20 strictly correlated electrons in a dome-shaped dot with a Gaussian core

In the continuous plane, 20 electrons have a density ρ that is the sum of a part ∝ exp(−r²), holding 0.5, and a part ∝ (1 − r²/36)^(3/2) for r < 6, holding 19.5. Pairs at distance d repel with w = 1/√(d² + 0.25). V is the least mean repulsion of any plan, a joint distribution of the 20 positions with density ρ.

Bounds on V are rounded outwards (lower ones down, upper ones up), and percentages come from the printed numbers unless stated otherwise.

A first bound uses only ∫r²ρ = 0.5·1 + 19.5·(72/7) = 2815/14. As Σ_{i<j} d² = 20Σ|r_i|² − |Σr_i|², the mean d² of the 190 pairs is at most (2/19)·(2815/14) ≈ 21.2, and since w is falling and convex in d², V is at least 190 times w at that d²: V ≥ 41.0.

Upper bounds. The mean number N(r) within r is 1, 2, … at r = 0.763, 1.12, 1.41, 1.66, 1.90, 2.12, 2.32, 2.52, 2.71, 2.91, 3.09, 3.29, 3.48, 3.68, 3.89, 4.11, 4.36, 4.64, 5.00. Cut ρ into 2000 thin annuli of equal weight, deal them into 100 equally likely configurations, optimize each one's angles and rotate it at random. Placing electrons at N(r) = t, 1 + t, 2 + t, … for 0 < t < 1 gives V ≤ 54.918, the zigzag t, 2 − t, 2 + t, 4 − t, 4 + t, … gives 54.889, and annealing the deal gives 54.843 (9 s).

Lower bounds. Suppose w ≥ g = u(r) + u(r′) + Σ_{l≤L} K_l(r, r′) cos lθ at all radii and mutual angles θ, where each kernel K_l is positive semidefinite. Summed over all pairs and self-pairs, its term is a sum of squared multipole moments, which average at least those of ρ (zero for l > 0). So V ≥ 19∫ρu + ½∬ρρK₀ − ½Σ∫ρK_l(r, r). A semidefinite program finds g in 20 radial splines, and interval arithmetic checks it everywhere, lowering it slightly where needed. Gaps to the best plan are relative to its repulsion:
L | unknowns | V ≥ | gap | time | g at r = r′ = 2.9
0 | 210 | 36.839 | 33% | 5 s | 0.172
1 | 420 | 47.347 | 14% | 7 s | 0.241 + 0.104 cos θ
2 | 630 | 51.448 | 6.2% | 10 s | 0.282 + 0.165 cos θ + 0.055 cos 2θ
3 | 840 | 53.285 | 2.8% | 10 s | 0.309 + 0.205 cos θ + 0.087 cos 2θ + 0.031 cos 3θ
4 | 1050 | 54.146 | 1.3% | 14 s | 0.327 + 0.234 cos θ + 0.111 cos 2θ + 0.050 cos 3θ + 0.018 cos 4θ
6 | 1470 | 54.721 | 0.22% | 19 s | 0.349 + 0.269 cos θ + 0.140 cos 2θ + 0.074 cos 3θ + 0.037 cos 4θ + 0.017 cos 5θ + 0.006 cos 6θ
8 | 1890 | 54.808 | 0.064% | 24 s | 0.357 + 0.283 cos θ + 0.152 cos 2θ + 0.084 cos 3θ + 0.046 cos 4θ + 0.023 cos 5θ + 0.011 cos 6θ + 0.004 cos 7θ + 0.001 cos 8θ
12 | 2730 | 54.809 | 0.062% | 44 s | 0.357 + 0.283 cos θ + 0.152 cos 2θ + 0.085 cos 3θ + 0.046 cos 4θ + 0.024 cos 5θ + 0.011 cos 6θ + 0.004 cos 7θ + 0.001 cos 8θ
Terms of g under 0.0005 in size are left out.

So 54.809 ≤ V ≤ 54.843. What follows is uncertified. In the best plan, multipole fluctuations account for 2% of the unrounded gap (l = 0), 4% (l = 1), 7% (l = 2), 3% (l = 3), 4% (l = 4), 2% (l = 5) and 2% (l = 6). The rest is any other l, w − g on the plan's pairs, and discretization.

The bound's derivative approximates the Kantorovich potential v = δV/δρ; a trap −v would balance the repulsion. The last three columns are averages over the best plan, for an electron at r and for the count within r:
r | N(r) | ρ | v − v(5.5) | outward force | distance to nearest neighbour | count's variance
0.33 | 0.20 | 0.57 | 4.25 | 0.20 | 1.4 | 0.2
0.58 | 0.60 | 0.54 | 4.17 | 0.35 | 1.4 | 0.2
1.3 | 2.62 | 0.43 | 3.79 | 0.67 | 1.5 | 0.3
1.8 | 4.58 | 0.38 | 3.41 | 0.84 | 1.6 | 0.7
2.3 | 6.89 | 0.34 | 2.97 | 0.93 | 1.6 | 0.6
2.7 | 8.92 | 0.31 | 2.59 | 1.0 | 1.7 | 0.8
3.1 | 11.03 | 0.27 | 2.18 | 1.1 | 1.8 | 0.5
3.5 | 13.11 | 0.23 | 1.76 | 1.0 | 1.9 | 0.8
3.9 | 15.06 | 0.19 | 1.34 | 1.0 | 2.0 | 0.8
4.4 | 17.17 | 0.14 | 0.861 | 0.91 | 2.1 | 0.7
5.2 | 19.40 | 0.054 | 0.211 | 0.71 | 2.6 | 0.4
5.5 | 19.80 | 0.028 | 0 | 0.65 | 2.7 | 0.2

How closely the rounded series for g follow w at r = r′ = 2.9:
θ | w | L = 1 | L = 2 | L = 4 | L = 12
15° | 1.102 | 0.341 | 0.489 | 0.694 | 0.850
30° | 0.632 | 0.331 | 0.452 | 0.576 | 0.619
45° | 0.440 | 0.315 | 0.399 | 0.439 | 0.438
60° | 0.340 | 0.293 | 0.337 | 0.330 | 0.339
75° | 0.280 | 0.268 | 0.277 | 0.265 | 0.280
90° | 0.242 | 0.241 | 0.227 | 0.234 | 0.241
105° | 0.216 | 0.214 | 0.192 | 0.215 | 0.215
120° | 0.198 | 0.189 | 0.172 | 0.196 | 0.198
150° | 0.178 | 0.151 | 0.167 | 0.171 | 0.178
180° | 0.172 | 0.137 | 0.172 | 0.172 | 0.171

Each program's dual is a relaxed pair distribution. In any plan 20 + 2⟨Σ_{i<j} cos lθ⟩ is a mean square, but these distributions need to keep it nonnegative only for l ≤ L:
l | L = 1 | L = 2 | L = 4 | L = 12 | plan
1 | 0.1 | 0.2 | 0.1 | 0.1 | 0.1
2 | −351 | 0.2 | 0.9 | 0.3 | 0.2
3 | 75 | −337 | 1.2 | 4 | 2.2
4 | 374 | 91 | 3 | 3 | 4
5 | −68 | 50 | −281 | 0.9 | 1.1
6 | −306 | 335 | 110 | 19 | 23